The best order of 7 unequal screened charges in a linear harmonic trap

7 classical particles move on the x axis: 6 of kind A (charge q = 1, trap energy 0.5x²) and 1 of kind B (charge q = 6, trap energy 3x²). A pair at distance r adds qq′ exp(−r)/r. Find the order in the ground state, and enclose its energy E₀.

Bounds, including the cost of other orders, are rounded outwards (lower ones down, upper ones up), and the closest rival's energy down and its slack up. Percentages come from the printed bounds.

Clusters first. Write each trap energy as kx²/2. The k total 12, so Lagrange's identity bounds the trap energy below by Σ_pairs kk′r²/24, and each pair can be minimized alone.
pair | number | energy | best r | minimum
AA | 15 | (1/24)r² + exp(−r)/r | 1.779 | 0.2268
AB | 6 | (1/4)r² + 6 exp(−r)/r | 1.779 | 1.3605
So E₀ ≥ 11.56. The sum of a triple's three such pair energies has the minimum (certified as below) AAA 0.864 (×20), ABA 3.222 (×15). Each pair lies in 5 triples, and dividing the total by 5 gives E₀ ≥ 13.12. The 35 clusters of 4, divided by 10, give 15.09. The 21 clusters of 5, divided by 10, give 16.47.

In a fixed order each pair energy is convex in x′ − x, so it lies above its tangent at trial positions, a constant force qq′ e⁻ʳ(1 + r)/r². The particles then decouple. With G the net force on one from the others, minimizing kx²/2 − Gx gives E ≥ E_trial − Σ (kx − G)²/(2k) for that whole order. Take AAABAAA at −2.4, −1.69, −1.08, 0, 1.08, 1.69, 2.4. For each later particle, a row gives the distance, the pair energy and the force on that particle.
A₁ | 0.71, 0.69246, 1.668 | 1.32, 0.20238, 0.356 | 2.4, 0.22679, 0.321 | 3.48, 0.00885, 0.011 | 4.09, 0.00409, 0.005 | 4.8, 0.00171, 0.002
A₂ | 0.61, 0.89074, 2.351 | 1.69, 0.6551, 1.043 | 2.77, 0.02262, 0.031 | 3.38, 0.01007, 0.013 | 4.09, 0.00409, 0.005
A₃ | 1.08, 1.88664, 3.634 | 2.16, 0.05339, 0.078 | 2.77, 0.02262, 0.031 | 3.48, 0.00885, 0.011
B₄ | 1.08, 1.88664, 3.634 | 1.69, 0.6551, 1.043 | 2.4, 0.22679, 0.321
A₅ | 0.61, 0.89074, 2.351 | 1.32, 0.20238, 0.356
A₆ | 0.71, 0.69246, 1.668
particle | G | kx | slack
A₁ | −2.363 | −2.4 | 0.00068
A₂ | −1.775 | −1.69 | 0.0036
A₃ | −1.047 | −1.08 | 0.00054
B₄ | 0 | 0 | 0
A₅ | 1.047 | 1.08 | 0.00054
A₆ | 1.775 | 1.69 | 0.0036
A₇ | 2.363 | 2.4 | 0.00068
The rows' pair energies sum to 1.13628 + 1.58262 + 1.9715 + 2.76853 + 1.09312 + 0.69246, and the trap adds 9.78250. The minimum for AAABAAA is therefore in [19.0173, 19.0271].

trial for AAABAAA | lower | upper | gap/E₀
equal spacing 0.8 from −2.4, matched to the equilibrium | −12 | 21 | 173%
equilibrium rounded to 0.1 | 18.91 | 19.04 | 0.68%
equilibrium rounded to 0.01 | 19.0173 | 19.0271 | 0.052%
equilibrium rounded to 0.001 | 19.02648 | 19.02659 | 0.00058%
Measured from the final upper bound, the cluster bounds leave 39%, 31%, 21% and 13%.

The closest rival, AAAABAA, taken at −2.48, −1.79, −1.21, −0.65, 0.38, 1.55, 2.29, has the unbalanced forces −0.001, −0.066, 0.098, −0.042, 0.035, 0.01, −0.023, so it can't go below its energy less its slack, 19.286 − 0.009 = 19.277. Certifying all 4 orders (up to reflection) at their equilibria, in interval arithmetic, took under 0.01 s.
rank | order | spacings | E, at least
1 | AAABAAA | 0.70, 0.61, 1.08, 1.08, 0.61, 0.70 | 19.02658
2 | AAAABAA | 0.69, 0.59, 0.56, 1.03, 1.17, 0.74 | 19.285
3 | AAAAABA | 0.68, 0.57, 0.53, 0.53, 1.01, 1.35 | 20.09
4 | AAAAAAB | 0.67, 0.56, 0.52, 0.50, 0.51, 1.00 | 21.53
The first equilibrium's energy is at most 19.02659. So 19.02658 ≤ E₀ ≤ 19.02659, and the ground state is AAABAAA. Any inequivalent order costs at least 0.25 more, about 1.3% of E₀.